Adding strictly correlated electrons to 9 sites of a square lattice

A finite lattice model has any number of electrons, at most one per site. The sites are A (0,0), B (1,0), C (2,0), D (0,1), E (1,1), F (2,1), G (0,2), H (1,2), J (2,2):

  A B C
  D E F
  G H J

The Coulomb pair energy 100/r is rounded to w = 100, 71, 50, 45, 35 at squared distances r² = 1, 2, 4, 5, 8. For 0 ≤ x ≤ 0.9 the mean occupations are ρ = A 0.1 + x, B 0.5, C 0.1 + x, D 0.5, E 0.9, F 0.5, G 0.3, H 0.5, J x. A plan is a mixture of configurations (lists of occupied sites) with these means, and V(x) is the least mean repulsion of any plan.

The pair energies are
    B   C   D   E   F   G   H   J
A 100  50 100  71  45  50  45  35
B     100  71 100  71  45  50  45
C          45  71 100  35  45  50
D             100  50 100  71  45
E                 100  71 100  71
F                      45  71 100
G                         100  50
H                             100

Lower bounds. For a potential u on the sites, let c be the least of repulsion minus summed u over the 512 configurations. Averaging over a plan gives V(x) ≥ c + Σ u_i ρ_i(x), a line of slope u_A + u_C + u_J. Each u below is optimal at the stated x, and a configuration that attains c is in brackets.
1. At x = 0, u = (171, 221, 161, 242, 324, 216, 203, 237, 166) has c = 382 − 914 = −532 (AEFG) and Σuρ = 843.7 + 498x, so V ≥ 311.7 + 498x.
2. At x = 0.9, u = (375, 440, 390, 406, 490, 440, 317, 406, 375) has c = 1389 − 2832 = −1443 (ABCDFHJ) and Σuρ = 1458.6 + 1140x, so V ≥ 15.6 + 1140x.
3. Lines 1 and 2 cross at x ≈ 0.46, where u = (261, 321, 266, 292, 400, 316, 208, 292, 256) has c = 753 − 1590 = −837 (ABEFH) and Σuρ = 1085.6 + 783x, so V ≥ 248.6 + 783x.
4. Lines 1 and 3 cross at x ≈ 0.22, where u = (242, 292, 232, 292, 390, 282, 232, 282, 222) has c = 554 − 1318 = −764 (ACEGJ) and Σuρ = 1042 + 696x, so V ≥ 278 + 696x.
5. Lines 2 and 3 cross at x ≈ 0.65, where u = (330, 390, 335, 361, 445, 390, 277, 361, 330) has c = 944 − 2107 = −1163 (ABCEGJ) and Σuρ = 1301.1 + 995x, so V ≥ 138.1 + 995x.
6. Lines 1 and 4 cross at x ≈ 0.17, where u = (182, 232, 182, 232, 330, 232, 182, 232, 182) has c = 382 − 926 = −544 (ACEH) and Σuρ = 852 + 546x, so V ≥ 308 + 546x.
7. Lines 3 and 4 cross at x ≈ 0.34, where u = (242, 302, 242, 292, 400, 292, 232, 292, 232) has c = 554 − 1348 = −794 (ACEGJ) and Σuρ = 1067 + 716x, so V ≥ 273 + 716x.
8. Lines 3 and 5 cross at x ≈ 0.52, where u = (285, 345, 290, 316, 400, 345, 232, 316, 285) has c = 753 − 1691 = −938 (ABEFH) and Σuρ = 1148.1 + 860x, so V ≥ 210.1 + 860x.
9. Lines 2 and 5 cross at x ≈ 0.84, where u = (335, 400, 345, 366, 455, 400, 277, 366, 335) has c = 944 − 2147 = −1203 (ABCEGJ) and Σuρ = 1326.6 + 1015x, so V ≥ 123.6 + 1015x.
10. Lines 1 and 6 cross at x ≈ 0.08, where u = (182, 232, 172, 242, 324, 216, 192, 226, 166) has c = 382 − 914 = −532 (AEFG) and Σuρ = 842.6 + 520x, so V ≥ 310.6 + 520x.
11. Lines 3 and 7 cross at x ≈ 0.36, where u = (242, 302, 252, 292, 400, 302, 222, 292, 242) has c = 554 − 1358 = −804 (ACEGJ) and Σuρ = 1070 + 736x, so V ≥ 266 + 736x.
12. Lines 5 and 9 cross at x ≈ 0.73, where u = (335, 395, 340, 366, 450, 395, 277, 361, 330) has c = 944 − 2127 = −1183 (ABCEGJ) and Σuρ = 1314.1 + 1005x, so V ≥ 131.1 + 1005x.
13. Lines 2 and 9 cross at x ≈ 0.86, where u = (340, 405, 355, 371, 455, 405, 282, 371, 340) has c = 1014 − 2247 = −1233 (ABCDFH) and Σuρ = 1339.6 + 1035x, so V ≥ 106.6 + 1035x.
14. Lines 3 and 11 cross at x ≈ 0.37, where u = (256, 316, 266, 292, 400, 316, 208, 292, 256) has c = 638 − 1470 = −832 (ACDEJ) and Σuρ = 1082.6 + 778x, so V ≥ 250.6 + 778x.

Upper bounds. At both ends, and wherever the highest line changes, a plan attains it:
x = 0: 0.2 BEH + 0.2 DEF + 0.1 AEFG + 0.1 BDFH + 0.1 BEFG + 0.1 BEG + 0.1 CDEH + 0.1 DEH costs 0.2·250 + 0.2·250 + 0.1·382 + 0.1·384 + 0.1·432 + 0.1·216 + 0.1·432 + 0.1·271 = 311.7.
Lines 1 and 10, x = 1.1/22 = 0.05: 0.2 BEH + 0.2 DEF + 0.15 AEFG + 0.15 CDEH + 0.1 BDFH + 0.05 BDEH + 0.05 BEFG + 0.05 BEG + 0.05 BEGJ costs 0.2·250 + 0.2·250 + 0.15·382 + 0.15·432 + 0.1·384 + 0.05·492 + 0.05·432 + 0.05·216 + 0.05·382 = 336.6.
Lines 10 and 6, x = 2.6/26 = 0.1: 0.2 AEFG + 0.2 BEH + 0.2 CDEH + 0.1 BDEJ + 0.1 BDFH + 0.1 BEFG + 0.1 DEF costs 0.2·382 + 0.2·250 + 0.2·432 + 0.1·432 + 0.1·384 + 0.1·432 + 0.1·250 = 362.6.
Lines 6 and 4, x = 30/150 = 0.2: 0.2 BDEJ + 0.2 BEFG + 0.2 CDEH + 0.1 ACEH + 0.1 AEFG + 0.1 AEFH + 0.1 BDFH costs 0.2·432 + 0.2·432 + 0.2·432 + 0.1·382 + 0.1·382 + 0.1·432 + 0.1·384 = 417.2.
Lines 4 and 7, x = 5/20 = 0.25: 0.15 ACEGJ + 0.15 AEFH + 0.15 BEFG + 0.15 CDEH + 0.1 BDEF + 0.1 BDEJ + 0.1 BDFH + 0.05 ACEH + 0.05 BDEH costs 0.15·554 + 0.15·432 + 0.15·432 + 0.15·432 + 0.1·492 + 0.1·432 + 0.1·384 + 0.05·382 + 0.05·492 = 452.
Lines 7 and 11, x = 7/20 = 0.35: 0.3 ACEGJ + 0.15 BDEF + 0.15 BDEFH + 0.1 ACEH + 0.1 BDFH + 0.05 AEFH + 0.05 BDEJ + 0.05 BEFH + 0.05 CDEH costs 0.3·554 + 0.15·492 + 0.15·784 + 0.1·382 + 0.1·384 + 0.05·432 + 0.05·432 + 0.05·492 + 0.05·432 = 523.6.
Lines 11 and 14, x = 15.4/42 = 11/30: 0.3 ACEGJ + 0.2 BDEFH + 2/15 ACEH + 2/15 BDEF + 0.1 BDFH + 1/30 AEFH + 1/30 BDEJ + 1/30 BEFH + 1/30 CDEJ costs 0.3·554 + 0.2·784 + (2/15)·382 + (2/15)·492 + 0.1·384 + (1/30)·432 + (1/30)·432 + (1/30)·492 + (1/30)·382 = 8038/15.
Lines 14 and 3, x = 2/5 = 0.4: 0.3 ACEGJ + 0.2 BDEFH + 0.1 ACEH + 0.1 AEFH + 0.1 BCDEJ + 0.1 BDEF + 0.1 BDFH costs 0.3·554 + 0.2·784 + 0.1·382 + 0.1·432 + 0.1·698 + 0.1·492 + 0.1·384 = 561.8.
Lines 3 and 8, x = 38.5/77 = 0.5: 0.3 ACEGJ + 0.2 BDEFH + 0.1 ABEFH + 0.1 ACDEJ + 0.1 ACEFH + 0.1 BCDEJ + 0.1 BDFH costs 0.3·554 + 0.2·784 + 0.1·753 + 0.1·638 + 0.1·698 + 0.1·698 + 0.1·384 = 640.1.
Lines 8 and 5, x = 72/135 = 8/15: 0.3 ACEGJ + 0.2 BDEFH + 2/15 ABEFH + 2/15 ACDEJ + 0.1 BCDFH + 1/30 ACEFH + 1/30 ACEHJ + 1/30 BCDEJ + 1/30 BDEFJ costs 0.3·554 + 0.2·784 + (2/15)·753 + (2/15)·638 + 0.1·674 + (1/30)·698 + (1/30)·638 + (1/30)·698 + (1/30)·753 = 20063/30.
Lines 5 and 12, x = 7/10 = 0.7: 0.2 ABEFGJ + 0.2 ACDEHJ + 0.2 ACEFH + 0.1 ABCEGJ + 0.1 ACDEJ + 0.1 BCDEJ + 0.1 BCDFH costs 0.2·999 + 0.2·999 + 0.2·698 + 0.1·944 + 0.1·638 + 0.1·698 + 0.1·674 = 834.6.
Lines 12 and 9, x = 7.5/10 = 0.75: 0.2 ABCEGJ + 0.2 ACDEHJ + 0.2 ACEFH + 0.1 ABEFGJ + 0.1 ACDEFJ + 0.1 BCDEJ + 0.05 ABDFHJ + 0.05 BCDFH costs 0.2·944 + 0.2·999 + 0.2·698 + 0.1·999 + 0.1·1033 + 0.1·698 + 0.05·999 + 0.05·674 = 884.85.
Lines 9 and 13, x = 17/20 = 0.85: 0.2 ABCEGJ + 0.2 ABCEHJ + 0.2 ACDEFJ + 0.1 ACDEFH + 0.1 ACDEHJ + 0.1 ACEFGJ + 0.05 ABDFHJ + 0.05 BCDFH costs 0.2·944 + 0.2·1033 + 0.2·1033 + 0.1·1064 + 0.1·999 + 0.1·944 + 0.05·999 + 0.05·674 = 986.35.
Lines 13 and 2, x = 91/105 = 13/15: 0.2 ABCEHJ + 0.2 ACDEFJ + 1/6 ABCEGJ + 2/15 ACEFGJ + 0.1 ACDEHJ + 1/15 ABCDFH + 1/15 ACDEFH + 1/30 ABDFHJ + 1/30 BCDEHJ costs 0.2·1033 + 0.2·1033 + (1/6)·944 + (2/15)·944 + 0.1·999 + (1/15)·1014 + (1/15)·1064 + (1/30)·999 + (1/30)·1064 = 1003.6.
x = 0.9: 0.2 ABCEGJ + 0.2 ABCEHJ + 0.2 ACDEFJ + 0.1 ABCDFHJ + 0.1 ACDEFH + 0.1 ACDEHJ + 0.1 ACEFGJ costs 0.2·944 + 0.2·1033 + 0.2·1033 + 0.1·1389 + 0.1·1064 + 0.1·999 + 0.1·944 = 1041.6.
Mixing neighbouring plans attains it in between, so V is exact throughout. Its greatest sag below its end-to-end chord is 77.1, and relative to that the largest gap was 89% with 2 lines, 36% with 3 or 4, 5.8% with 5, 3.1% with 6 to 8, 0.77% with 9, 0.37% with 10, 0.36% with 11 or 12 and 0.19% with 13.

At a kink two potentials are optimal, so their difference stops a combination of counts n from fluctuating:
x | slope | in every optimal plan
0.05 | 498 → 520 | n(ABC) − n(GH) = 0
0.1 | 520 → 546 | 8n(FJ) + 5n(C) + 3n(EH) − 5n(DG) = 6, and also n(EFHJ) = 2
0.2 | 546 → 696 | 6n(ABDE) + 5n(CFGH) + 4n(J) = 22, and also n(CFJ) = 1
0.25 | 696 → 716 | n(BCEFHJ) = 3
0.35 | 716 → 736 | n(CFJ) − n(G) = 1
11/30 | 736 → 778 | n(ABCFJ) − n(G) = 2
0.4 | 778 → 783 | n(AB) = 1
0.5 | 783 → 860 | 29n(FJ) + 24n(ABCDGH) = 101
8/15 | 860 → 995 | n(ABCDEFGHJ) = 5
0.7 | 995 → 1005 | n(ABCDEF) = 4
0.75 | 1005 → 1015 | n(BCEFHJ) = 4
0.85 | 1015 → 1035 | 2n(C) + n(ABDFGHJ) = 6
13/15 | 1035 → 1140 | n(ABCDEFGHJ) = 6
For any bias b between 546 and 696, V(x) − bx is least at x = 0.2. Of the slope's overall rise of 642, the kinks where the total number is sharp carry 150 at x = 0.2 (four electrons), 135 at x = 8/15 (five electrons) and 105 at x = 13/15 (six electrons).